Ground-state bootstrap of two planar rotors with cosine coupling

The angles φⱼ have period 2π, and nⱼ = −i ∂/∂φⱼ has no cut-off. H = n₁² + 0.5n₂² + V, with
  V = −6 cos φ₁ − 6 cos φ₂ − cos 2φ₁ + 4 cos(φ₁ − φ₂) − cos 2φ₂.
Bound the ground energy E₀ on both sides.

Bounds, including derived ones, are rounded outwards (lower ones down, upper ones up). Gaps and growth factors come from the printed numbers.

The ground state is invariant under (φ₁, φ₂) → (−φ₁, −φ₂). For an angle θ, write i[H, θ] = 2κm with [θ, m] = i, and V′ = i[m, V]. The stationarity of m sin tθ is the recursion 2κt⟨m cos tθ m⟩ = ⟨V′ sin tθ⟩ − ½κt³⟨cos tθ⟩. For instance, at t = 1:
  θ = 2φ₁: κ = 4, m = 0.5n₁, V′ = 3 sin φ₁ + sin 2φ₁ − 2 sin(φ₁ − φ₂)
    ⟨m cos θ m⟩ = (1 + 3⟨cos φ₁⟩ − 4⟨cos 2φ₁⟩ − 2⟨cos(φ₁ + φ₂)⟩ − 3⟨cos 3φ₁⟩ − ⟨cos 4φ₁⟩ + 2⟨cos(3φ₁ − φ₂)⟩)/16
  θ = φ₁: κ = 1, m = n₁, V′ = 6 sin φ₁ + 2 sin 2φ₁ − 4 sin(φ₁ − φ₂)
    ⟨m cos θ m⟩ = 1.5 + 0.25⟨cos φ₁⟩ − ⟨cos φ₂⟩ − 1.5⟨cos 2φ₁⟩ − 0.5⟨cos 3φ₁⟩ + ⟨cos(2φ₁ − φ₂)⟩
  θ = φ₁ − φ₂: κ = 1.5, m = (2n₁ − n₂)/3, V′ = (12 sin φ₁ − 6 sin φ₂ + 4 sin 2φ₁ − 12 sin(φ₁ − φ₂) − 2 sin 2φ₂)/3
    ⟨m cos θ m⟩ = (−24 + 12⟨cos φ₁⟩ + 24⟨cos φ₂⟩ + 12⟨cos(φ₁ + φ₂)⟩ − 9⟨cos(φ₁ − φ₂)⟩ − 24⟨cos(2φ₁ − φ₂)⟩ − 12⟨cos(φ₁ − 2φ₂)⟩ − 8⟨cos(3φ₁ − φ₂)⟩ + 24⟨cos(2φ₁ − 2φ₂)⟩ − 4⟨cos(φ₁ − 3φ₂)⟩)/36

For a real periodic F, H is the local energy ε = (H exp F)/exp F plus a positive form in the operators ∂ⱼ − ∂ⱼF. Take
  F = 1.7 cos φ₁ + 2.2 cos φ₂ + 0.1 cos 2φ₁ − 0.7 cos(φ₁ − φ₂) + 0.1 cos 2φ₂
  ∂₁F = −1.7 sin φ₁ − 0.2 sin 2φ₁ + 0.7 sin(φ₁ − φ₂)
  ∂₂F = −2.2 sin φ₂ − 0.7 sin(φ₁ − φ₂) − 0.2 sin 2φ₂
  ε = −3.0525 − 3.87 cos φ₁ − 3.93 cos φ₂ + 0.845 cos 2φ₁ + 0.21 cos(φ₁ + φ₂) + 2.95 cos(φ₁ − φ₂) + 0.41 cos 2φ₂ + 0.34 cos 3φ₁ − 1.19 cos(2φ₁ − φ₂) − 0.77 cos(φ₁ − 2φ₂) + 0.22 cos 3φ₂ + 0.02 cos 4φ₁ − 0.14 cos(3φ₁ − φ₂) + 0.3675 cos(2φ₁ − 2φ₂) − 0.07 cos(φ₁ − 3φ₂) + 0.01 cos 4φ₂
A sum of squares proves ε ≥ −7.69, so E₀ ≥ −7.69.

At level L, an operator O combines products of up to L of V's exponentials, and of up to L − 1 with one nⱼ. Every state has ⟨O†O⟩ ≥ 0, and the ground state is stationary and has ⟨O†[H, O]⟩ ≥ 0 too. The least and greatest ⟨H⟩ that they allow bound E₀, by exactly checked semidefinite duals. The gap is from the lower bound to the best trial energy, relative to the zero-point energy, E₀ − min V ≈ 2.58.

L | operators | lower, from ⟨O†O⟩ alone | lower | upper | gap | seconds
1 | 13 | −7.450 | −7.446 | none | 0.011 | 0.06
2 | 59 | −7.41901 | −7.418486 | −7.367 | 2.1×10⁻⁵ | 2

Trial states give E₀ ≤ −7.27 (a product state) and E₀ ≤ −7.418433 (all |nⱼ| ≤ 15). With constraints left out at level 2:

restriction | lower | distance from the best trial energy grows by
only multiples of one term's angle | −7.41906 | ×12
⟨O†[H, O]⟩ ≥ 0 only at level 1, stationarity kept | −7.41894 | ×9.6
no new operator uses φ₁ | −7.41879 | ×6.7
no new operator uses 2φ₂ | −7.41889 | ×8.6
no new operator uses φ₂ | −7.41858 | ×2.8

The constraints bound other means too. The last two columns are uncertified.

mean of | certified at level 2, with ⟨H⟩ ≤ the trial energy | an optimum of ⟨O†O⟩ ≥ 0 at level 1 | product state
cos(φ₁ − φ₂) | [0.63249, 0.63330] | 0.62 | 0.74
cos 2φ₁ | [0.44568, 0.44601] | 0.43 | 0.50
cos 2φ₂ | [0.58672, 0.58684] | 0.58 | 0.64
cos φ₁ | [0.81042, 0.81129] | 0.81 | 0.83
cos φ₂ | [0.87391, 0.87406] | 0.87 | 0.89
n₁² | [0.6700, 0.6723] | 0.65 | 0.69
n₁n₂ | [0.26091, 0.26155] | 0.26 | 0 within 10⁻⁴
n₂² | [1.04081, 1.04158] | 1.01 | 1.10

The mean of 4 cos(φ₁ − φ₂) is provably positive, so that term is frustrated. O = 0.4 sin φ₁ − sin φ₂ − 0.1 sin 2φ₁ + 0.1 sin(φ₁ − φ₂) + 0.2 sin 2φ₂ has zero mean, ⟨O[H, O]⟩ ≤ 0.342 and ⟨O²⟩ ≥ 0.217, so E₁ − E₀ ≤ 1.577 (diagonalization gives 1.551). The harmonic approximation min V + ½Σω, with min V ≈ −10 and ω ≈ 1.61, 3.92, gives −7.235, which is provably too high.